Laser alignment of quinoxaline at 3 GW/cm²

Treat quinoxaline (SMILES c1ccc2nccnc2c1) as a rigid rotor with polarizabilities 23.88, 16.03 and 8.37 Å³ along its principal axes of inertia a, b and c (B3LYP/def2-SVPD), in a linearly polarized, nonresonant laser. With no angular momentum about the polarization, a state is a function of the polarization's direction n = (x, y, z) in that frame. In GHz, with L = −i n×∇ on the unit sphere, rounded rotational constants, a coupling of 0.3163 per Å³·GW/cm² and an isotropic shift dropped,

H = 3.17 L_x² + 1.3 L_y² + 0.923 L_z² − 14.7x² − 7.3y².

Ignoring nuclear spin, bound the ground level E, the distance δ to the lowest level that is odd under n → −n, and the alignment ⟨x²⟩. All claims are about this model, not about experiment.

Bounds, including derived ones, are rounded outwards (lower ones down, upper ones up). Percentages come from the printed numbers.

Write X = x², Y = y² and Z = z², so that X + Y + Z = 1. Since ‖(iL_x − w·yz)ψ‖² ≥ 0, L_x² ≥ w(Z − Y) − w²YZ for any real w, and cyclically for the other axes. The choices w = (−0.47, 2.65, −2.28) give

3.17 L_x² ≥ −1.4899(Z − Y) − 0.700253YZ,
1.3 L_y² ≥ 3.445(X − Z) − 9.12925ZX,
0.923 L_z² ≥ −2.10444(Y − X) − 4.7981232XY,

so H ≥ U ≈ −9.1506X − 7.9145Y − 4.9349Z − 0.7003YZ − 9.1293ZX − 4.7981XY. A quadratic on a triangle is lowest at a corner, or at a stationary point of an edge or of the inside. The corners give −9.1506, −7.9145 and −4.9349, and the stationary points −9.8117 at (0.731, 0, 0.269), −9.8117 at (0.629, 0.371, 0) and −9.8119 at (0.681, 0.179, 0.139). Hence E ≥ −9.812, where the potential alone gives −14.7.

The table shows what each square is worth, with the other w's optimized again. If the w's add to zero, U is the local energy of the exponential of a quadratic form, as in Barta's method. Slack is the distance to the best upper bound below, −9.1770251, relative to the zero-point energy 5.52.

choice | bound | slack
all three free | −9.812 | 12%
sum zero: (−0.43, 2.66, −2.23) | −9.820 | 12%
without 3.17 L_x² | −9.909 | 13%
without 1.3 L_y² | −11.53 | 43%
without 0.923 L_z² | −10.77 | 29%

Here the third free parameter gains almost nothing over Barta's form.

From above, |x|² has ⟨x²⟩ = 5/7 and energy 2.223·4/3 − 14.7·5/7 − 7.3/7, so E ≤ −8.578, too high by 11% of the zero-point energy. To converge, keep the spherical harmonics of one parity up to degree J (Ritz's upper bound), and among the rest replace the potential by −14.7. That lowers H and leaves only degree J + 2 coupled, while higher degrees lie above 0.923(J + 4)(J + 5) − 14.7.

J (even, odd) | E | odd level | δ | time
0, 1 | [−11.1, −7.3] | [−9.2, −8.0] | [−1.9, 3.1] | 10 ms
2, 3 | [−9.21, −9.09] | [−8.745, −8.729] | [0.34, 0.49] | 10 ms
4, 5 | [−9.17712, −9.17636] | [−8.742119, −8.742063] | [0.43424, 0.43506] | 10 ms
6, 7 | [−9.1770268, −9.1770251] | [−8.742113558, −8.742113484] | [0.434911, 0.434914] | 20 ms

This passes the three squares at J = 2. Without the laser δ would be 2.223, so it is now 0.20 of that. E is concave in the coefficient 14.7 of −x², with slope −⟨x²⟩. It is at least −9.11362 at 14.6 and −9.24066 at 14.8, and at most −9.17702 midway. So (−9.11362 + 9.17702)/0.1 ≤ ⟨x²⟩ ≤ (−9.17702 + 9.24066)/0.1, and the a axis of quinoxaline has 0.6340 ≤ ⟨x²⟩ ≤ 0.6364. The last Ritz state has means (0.635, 0.197, 0.168) for (X, Y, Z), uncertified.

Gaps and ratios use the printed bounds unless stated. Intermediate decimals and uncertified values are each rounded from full precision.